Covering a molecule with small reduced density matrices: 7 electrons in 7 orbitals of Cr(NO)N⁻

Cr(NO)N⁻, linear at the metal. It lies along z. Bond lengths in Å: N2–O 1.17; Cr–N4 1.60. We keep 7 electrons in 7 localized ROHF/def2-SVP orbitals of the sextet, and freeze the other 40. Filled in the mean field: 1 = πy(Cr–N4). Half filled: 2 = πx*(N2–O), 3 = πy*(N2–O), 4 = sd(Cr), 5 = dxy(Cr), 6 = dx²−y²(Cr). Empty: 7 = πy*(Cr–N4).

H = Σ h_pq E_pq + ½ Σ (pq|rs)(E_pq E_rs − δ_qr E_ps), where E_pq = a_p†a_q + b_p†b_q, and a and b annihilate up and down electrons. Our bounds are for this finite model, defined by these rounded integrals, with h_pq = h_qp, (pq|rs) = (qp|rs) = (rs|pq) and all others zero. All energies are in millihartree.
h11 = −2178, h22 = −1799, h33 = −1787, h44 = −2213, h55 = −2874, h66 = −2874, h77 = −2358, h13 = 96, h17 = −494, h37 = 133, h46 = 10
(11|11) = 474, (11|22) = 206, (11|33) = 210, (11|44) = 352, (11|55) = 423, (11|66) = 423, (11|77) = 466, (22|22) = 474, (22|33) = 439, (22|44) = 242, (22|55) = 270, (22|66) = 270, (22|77) = 264, (33|33) = 474, (33|44) = 242, (33|55) = 270, (33|66) = 270, (33|77) = 271, (44|44) = 393, (44|55) = 493, (44|66) = 493, (44|77) = 423, (55|55) = 788, (55|66) = 755, (55|77) = 575, (66|66) = 788, (66|77) = 575, (77|77) = 559
(12|12) = 1, (13|13) = 21, (14|14) = 10, (15|15) = 10, (16|16) = 10, (17|17) = 147, (23|23) = 17, (24|24) = 6, (25|25) = 2, (26|26) = 2, (27|27) = 2, (34|34) = 6, (35|35) = 2, (36|36) = 2, (37|37) = 34, (45|45) = 21, (46|46) = 21, (47|47) = 8, (56|56) = 17, (57|57) = 20, (67|67) = 20
(11|13) = 39, (11|17) = −21, (11|37) = −55, (11|46) = −6, (22|13) = −47, (22|17) = 34, (22|37) = 59, (22|46) = 2, (33|13) = −52, (33|17) = 33, (33|37) = 67, (33|46) = −2, (44|13) = −4, (44|17) = 90, (44|37) = −30, (55|13) = −16, (55|17) = 182, (55|37) = −46, (66|13) = −16, (66|17) = 182, (66|37) = −46, (77|13) = 7, (77|17) = 77, (77|37) = −48, (77|46) = −8
(12|23) = −3, (12|27) = −1, (13|17) = −35, (13|37) = −19, (14|16) = −2, (14|25) = 1, (14|34) = 3, (14|36) = −1, (14|47) = 4, (15|24) = 1, (15|35) = −1, (15|57) = 13, (16|34) = −1, (16|36) = −1, (16|47) = 1, (16|67) = 13, (17|37) = 4, (17|46) = −5, (23|27) = 4, (23|45) = 2, (24|26) = 2, (24|35) = 2, (25|34) = 2, (25|36) = −1, (25|67) = 1, (26|35) = 1, (26|57) = −1, (27|45) = −1, (34|36) = −2, (34|47) = −2, (35|57) = −3, (36|67) = −3, (37|46) = 1, (47|67) = 3

We want to raise a lower bound on the energy E of the lowest sextet by treating small clusters of orbitals exactly. Which clusters should they be, and how much does it matter that they agree where they overlap? The variational 2-RDM (two-electron reduced density matrix) lower bound, or bootstrap, is a semidefinite program. Its unknowns are the one- and two-body moments (expectation values), and it minimizes ⟨H⟩ under conditions that the true state meets. The moments that it finds, the minimizer, need not be those of any state. They can be taken real, and averaged over spin rotations and the changes of orbitals' signs that leave H unchanged. For an open shell, averaging over rotations makes the program smaller but the bound weaker. We start with the sum rules ⟨N⟩ = 7, ⟨E_pq N⟩ = 7⟨E_pq⟩ and ⟨S²⟩ = 35/4, and with ⟨O†O⟩ ≥ 0 for every O that removes two electrons (the P condition), adds two (Q) or moves one (G). At each step we try several further conditions, and keep the cheapest that gains at least two thirds as much as the best.

For orbital 1, say, α1 = a1†a1, β1 = b1†b1, α1′ = 1 − α1, n1 = E11, m1 = 2 − n1, q1 = n1 − 1, S1 is its spin, and z1, s1 and d1 project on zero, single and double occupation. A configuration lists the number of electrons in each orbital. The upper bound comes from a truncated configuration-interaction (CI) trial state, here CI in the configurations 2111110, 0111112, 1111111 and 0121111, at −8647.862. Its main configurations, with their weights rounded down, are 2111110 90.5%, 0111112 5.0%, 1111111 3.5%, 0121111 0.78%. We build several such states with the help of full CI, which is affordable here, and pick one with a small error. Full CI also guides the search, by showing how much is left to gain. Numbers are computed in floating point unless they are called proved. Proved bounds are rounded outwards. Unproved energies and gains can be off by 1 in their last digit, as we round them so that they add up. Working uses the printed numbers, an expectation value given without working uses the unrounded moments, and a 0 may be a small number rounded.

Step 1. P, Q and G give −8664.422, which leaves a gap of 16.560. We show a few of the moments, rounded, in units of 10⁻³. We mostly pick ones that differ a lot from the trial state's, or that a test below depends on.
moment | meaning | trial state | minimizer
d7 | πy*(Cr–N4) doubly occupied | 50 | 90
q4 | excess electrons in sd(Cr) | 0 | −9
q4n7 | excess electrons in sd(Cr) times electrons in πy*(Cr–N4) | 0 | 70
S1·S2 | spin correlation of πy(Cr–N4) and πx*(N2–O) | 6 | 60
S3·S7 | spin correlation of πy*(N2–O) and πy*(Cr–N4) | 3 | −50
S4·S7 | spin correlation of sd(Cr) and πy*(Cr–N4) | 11 | 35
E73 | an electron from πy*(N2–O) to πy*(Cr–N4) | −20 | −102
Against the trial state, the minimizer changes the terms of H that move no electrons by +38.65. Among the others, it saves most on moving an electron from πy*(N2–O) to πy*(Cr–N4) (−22.66), then an electron from πy(Cr–N4) to πy*(Cr–N4) (−16.73), then a pair from πy(Cr–N4) to πy*(Cr–N4) (−9.30).

Erdahl's T1 condition is ⟨O†O + OO†⟩ ≥ 0 for any sum O of products of three annihilators. The three-body terms cancel. T2 is like T1, but for products of a creator followed by two annihilators. The negative eigenvalues of the whole T1 matrix, over spin orbitals, add up to −1522 in those units, with most weight on products of the orbitals 137 (6%), 357 (6%), 127 (6%) and 157 (5%). Those of T2 add up to −5560, led by 7†17 (4%), 1†17 (3%), 7†37 (2%) and 3†17 (2%).

To find the numbered tests, we scan thousands of simple inequalities at the minimizer, and pick a few that it breaks, favouring short ones with a large estimated gain.

(1) The spin of sd(Cr) can couple to πy*(Cr–N4) only while that holds one electron, and S4·S7 is −¾ in a singlet and ¼ in a triplet. So S4·S7 ≤ ¼ s7.
⟨¼ s7 − S4·S7⟩ = ¼(43) − 35 = −24.25, which is impossible. The trial state gives 0.4.

(2) X = α4 + β4 − α7 takes integer values, so X(X − 1) ≥ 0.
⟨½X(X − 1)⟩ = ⟨α7 + α4β4 − α4α7 − β4α7⟩ = 111 + 7 − 85 − 62 = −29, which is impossible. The trial state gives 0.

We can ask that a few orbitals have a positive reduced density matrix, with only the electron numbers and spins that the other orbitals can complete. Its higher moments are new unknowns, shared with any other condition on those orbitals.
A condition's cost is its number of Lagrange multipliers: one for an equation or inequality, and r(r + 1)/2 for each spin block with r rows, which makes 3724 for P, Q and G. Its least eigenvalue is that of its matrix at the current minimizer, in the moments' units, with a row for each distinct product of operators. Its gain is the rise in the bound when we add it and solve again. A density matrix has a row for each allowed state. Higher moments are chosen to make the least eigenvalue as large as possible, even where kept conditions share them.
We rank the small sets of orbitals by an estimate of their gain, and try the leading ones and a few others. Once we have kept two sets of four orbitals, we rank only sets of three, and try a set of four only if a test points to it or it was a runner-up in the last step.
condition | cost | least eigenvalue | gain
density matrix of {4,7} | 13 | −50 | 1.466
density matrix of {1,2,4} | 49 | −18 | 1.695
density matrix of {1,4,7} | 49 | −26 | 2.740
density matrix of {4,5,7} | 49 | −25 | 1.922
density matrix of {4,6,7} | 49 | −25 | 1.854
density matrix of {1,4,5,7} | 141 | −19 | 4.914
density matrix of {1,4,6,7} | 141 | −18 | 5.064
We keep the density matrix of {1,4,6,7}, and the gap falls to 11.496.

T2′ extends T2 by letting each of its two squares add its own single annihilators, on any of the same orbitals, to O. Braces limit O to some orbitals. Doublet or quartet limits O to that spin. An independent density matrix keeps its higher moments to itself, which matters only if it has two or more orbitals in common with another. Three-positivity is ⟨O†O⟩ ≥ 0 for every O with terms of degree one and three, with the three-body moments as new unknowns.
How much of that density matrix was needed? Each of these follows from it, and is tried in its place.
condition | cost | least eigenvalue | gain | part of its gain
density matrices of {1,4,6}, {1,4,7}, {1,6,7} and {4,6,7} | 196 | −26 | 4.943 | 98%
independent density matrices of {1,4,6}, {1,4,7}, {1,6,7} and {4,6,7} | 196 | – | 4.935 | 97%
T1 on {1,4,6,7} | 220 | −36 | 3.780 | 75%
quartet T2 on {1,4,6,7} | 300 | 5.5 | 0.000 | 0%
T2′ on {1,4,6,7} | 2928 | −39 | 3.955 | 78%
T1 on {1,4,6,7} plus T2′ on {1,4,6,7} | 3148 | – | 4.150 | 82%
three-positivity on {1,4,6,7} | 5732 | −23 | 4.510 | 89%

Step 2. The unit is now 10⁻⁴.
moment | meaning | trial state | minimizer
q2n7 | excess electrons in πx*(N2–O) times electrons in πy*(Cr–N4) | 0 | 505
S1·S2 | spin correlation of πy(Cr–N4) and πx*(N2–O) | 60 | 471
S3·S7 | spin correlation of πy*(N2–O) and πy*(Cr–N4) | 31 | −491
S5·S7 | spin correlation of dxy(Cr) and πy*(Cr–N4) | 76 | 372
E73 | an electron from πy*(N2–O) to πy*(Cr–N4) | −199 | −925

(3) X = α2 + β2 − α7 takes integer values, so X(X − 1) ≥ 0.
⟨½X(X − 1)⟩ = ⟨α7 + α2β2 − α2α7 − β2α7⟩ = 1040 + 95 − 759 − 534 = −158, which is impossible. The trial state gives 0.

(4) W = S3·S7 − 3 S5·S7 vanishes unless πy*(Cr–N4) has an unpaired electron. If only orbital 3 has one too, W ≥ −¾, and if only 5 has, W ≥ −¾. If both have, W is −½ in the quartet and ½ ± ½√13 in the doublets. So, rounding down, W ≥ −(11/8) s7.
⟨(11/8) s7 + S3·S7 − 3 S5·S7⟩ = (11/8)(458) + (−491) − 3(372) ≈ −977, which is impossible. The trial state gives 407.

condition | cost | least eigenvalue | gain if independent | gain
density matrix of {2,7} | 13 | −352 | – | 0.769
density matrix of {1,2,7} | 49 | −207 | 1.314 | 1.314
density matrix of {1,3,7} | 49 | −165 | 2.647 | 2.650
density matrix of {1,5,7} | 49 | −223 | 3.187 | 3.187
density matrix of {3,5,7} | 49 | −208 | – | 1.538
density matrix of {4,5,7} | 49 | −139 | 0.868 | 0.868
density matrix of {1,2,5,7} | 141 | −190 | 4.104 | 4.104
density matrix of {1,3,5,7} | 141 | −219 | 5.002 | 5.004
density matrix of {1,4,5,7} | 141 | −151 | 3.317 | 3.317
We keep the density matrix of {1,3,5,7}, and the gap falls to 6.492.

Step 3.
moment | meaning | trial state | minimizer
z1 | πy(Cr–N4) empty | 581 | 639
S1·S2 | spin correlation of πy(Cr–N4) and πx*(N2–O) | 60 | 528
S2·S7 | spin correlation of πx*(N2–O) and πy*(Cr–N4) | 108 | 418
E71 | an electron from πy(Cr–N4) to πy*(Cr–N4) | 708 | 629
E73 | an electron from πy*(N2–O) to πy*(Cr–N4) | −199 | −574

The negative eigenvalues of T1 add up to −8164, led by 127 (8%), 134 (7%), 347 (7%) and 167 (5%). Those of T2 add up to −30322, led by 2†17 (2%), 1†12 (2%), 7†34 (2%) and 3†47 (2%).

(5) The spin of πx*(N2–O) can couple to πy(Cr–N4) only while that holds one electron. So S1·S2 ≤ ¼ s1.
⟨¼ s1 − S1·S2⟩ = ¼(959) − 528 ≈ −288, which is impossible. The trial state gives 30.

condition | cost | least eigenvalue | gain if independent | gain
density matrix of {1,2} | 13 | −309 | – | 0.247
density matrix of {1,2,5} | 49 | −162 | 0.300 | 0.300
density matrix of {1,2,6} | 49 | −169 | 0.322 | 0.322
density matrix of {1,2,7} | 49 | −192 | 0.461 | 0.461
density matrix of {2,3,7} | 49 | −150 | 0.609 | 0.610
density matrix of {1,2,5,7} | 141 | −128 | 0.545 | 0.545
The last addition has cut the gain of the density matrix of {1,2,5,7} from 4.104 to 0.545. We keep the density matrix of {2,3,7}, and the gap falls to 5.882.

Step 4.
moment | meaning | trial state | minimizer
S1·S2 | spin correlation of πy(Cr–N4) and πx*(N2–O) | 60 | 490
S3·S5 | spin correlation of πy*(N2–O) and dxy(Cr) | 2298 | 1781
S4·S5 | spin correlation of sd(Cr) and dxy(Cr) | 2486 | 2495
E71 | an electron from πy(Cr–N4) to πy*(Cr–N4) | 708 | 636
E73 | an electron from πy*(N2–O) to πy*(Cr–N4) | −199 | −526
Against the trial state, the minimizer changes the terms of H that move no electrons by +13.91. Among the others, it saves most on moving an electron from πy(Cr–N4) to πy*(Cr–N4) (−10.36), then an electron from πy*(N2–O) to πy*(Cr–N4) (−8.29).

(6) This tests the spins and occupations of πy*(N2–O), sd(Cr) and dxy(Cr) with the T1 operators u = a3b4a5, v = a3a4b5 and w = b3a4a5, writing (u,v) for ⟨u†v + vu†⟩.
(u,u) = ⟨α3β4α5 + α3′β4′α5′⟩ = ⟨1 − α3 − β4 − α5 + α3β4 + α3α5 + β4α5⟩ = 1492
(v,v) = ⟨α3α4β5 + α3′α4′β5′⟩ = ⟨1 − α3 − α4 − β5 + α3α4 + α3β5 + α4β5⟩ = 1847
(w,w) = ⟨β3α4α5 + β3′α4′α5′⟩ = ⟨1 − β3 − α4 − α5 + β3α4 + β3α5 + α4α5⟩ = 1969
(u,v) = ⟨−a4†b5†b4a5⟩ = 1664
(u,w) = ⟨−a3†b4†b3a4⟩ = 1542
(v,w) = ⟨−a3†b5†b3a5⟩ = 1187
For O = 3u − 2v − w, (O,O) = 9(1492) + 4(1847) + 1969 − 12(1664) − 6(1542) + 4(1187) = −1687, which is impossible. The trial state gives 50.

condition | cost | least eigenvalue | gain if independent | gain
density matrix of {1,2,6} | 49 | −152 | 0.317 | 0.317
density matrix of {1,2,7} | 49 | −148 | 0.379 | 0.380
density matrix of {3,4,5} | 49 | −77 | 0.380 | 0.380
density matrix of {3,4,7} | 49 | −213 | 0.293 | 0.293
density matrix of {5,6,7} | 49 | −0.17 | 0.005 | 0.005
density matrix of {1,2,5,7} | 141 | −107 | 0.563 | 0.564
We keep the density matrix of {1,2,7}, and the gap falls to 5.502.

Step 5.
moment | meaning | trial state | minimizer
m1 | holes in πy(Cr–N4) | 1523 | 2155
m1q2 | holes in πy(Cr–N4) times excess electrons in πx*(N2–O) | 0 | 22
S3·S5 | spin correlation of πy*(N2–O) and dxy(Cr) | 2298 | 1767
E71 | an electron from πy(Cr–N4) to πy*(Cr–N4) | 708 | 620
E31q2 | an electron from πy(Cr–N4) to πy*(N2–O), times excess electrons in πx*(N2–O) | 0 | 73

The negative eigenvalues of T1 add up to −7308, led by 136 (8%), 367 (8%), 134 (8%) and 347 (7%). Those of T2 add up to −26612, led by 7†34 (2%), 3†47 (2%), 3†67 (2%) and 7†36 (2%).

(7) This tests the amplitude for moving an electron from πy(Cr–N4) to πy*(N2–O) with the T1 operators u = a1a2b2 and v = a2b2a3.
(u,u) = ⟨α1α2β2 + α1′α2′β2′⟩ = ⟨α1′ − α1′α2 − α1′β2 + α2β2⟩ = 1078 − 507 − 582 + 23 = 12
(v,v) = ⟨α2β2α3 + α2′β2′α3′⟩ = ⟨1 − α2 − β2 − α3 + α2β2 + α2α3 + β2α3⟩ = 10000 − 5011 − 5011 − 5114 + 23 + 3354 + 1767 = 8
(u,v) = ⟨−a3†a1 + a3†a1α2 + a3†a1β2⟩ = −(−631) + (−235) + (−359) = 37
For O = u − v, (O,O) = 12 + 8 − 2(37) = −54, which is impossible. The trial state gives 0.

condition | cost | least eigenvalue | gain if independent | gain
density matrix of {1,2,3} | 49 | −32 | 0.425 | 0.435
density matrix of {1,2,5} | 49 | −0.33 | 0.001 | 0.001
density matrix of {2,3,5} | 49 | −87 | 0.302 | 0.302
density matrix of {3,4,5} | 49 | −88 | 0.532 | 0.532
density matrix of {3,4,7} | 49 | −209 | 0.372 | 0.372
The last addition has raised the gain of the density matrix of {3,4,5} from 0.380 to 0.532. We keep the density matrix of {3,4,5}, and the gap falls to 4.970.

These five additions cost 429. Leaving out each addition in turn would lose 3.841, 3.695, 0.570, 0.532 and 0.532. For comparison, P, Q and G would leave 4.501 with the density matrices of all triples at a cost of 1715, or 3.793 with all of T1 at a cost of 6958, or 1.692 with all of T2′ at a cost of 74781.

For the member of the multiplet with Sz = S, which S₊ annihilates, instead of the average over rotations, P, Q and G alone would cost 10675 and leave an energy gap of 1.343.

For the conditions that we kept, the Lagrange multipliers write H as a constant plus terms with nonnegative expectation values (a sum-of-squares certificate, too long to print). Rounding them and the trial state, checking in exact arithmetic and rounding the result outwards proves −8652.832 ≤ E ≤ −8647.862.
Evaluating the certificate in the trial state shows where the remaining gap is, rounded so as to add up: 0.205 in P, 0.464 in Q, 3.013 in G, 0.055 in the density matrix of {1,4,6,7}, 0.750 in the density matrix of {1,3,5,7}, 0.126 in the density matrix of {2,3,7}, 0.356 in the density matrix of {1,2,7} and 0.001 in the density matrix of {3,4,5}. Full CI gives −8649.205, so 1.343 of the gap is the trial state's own error.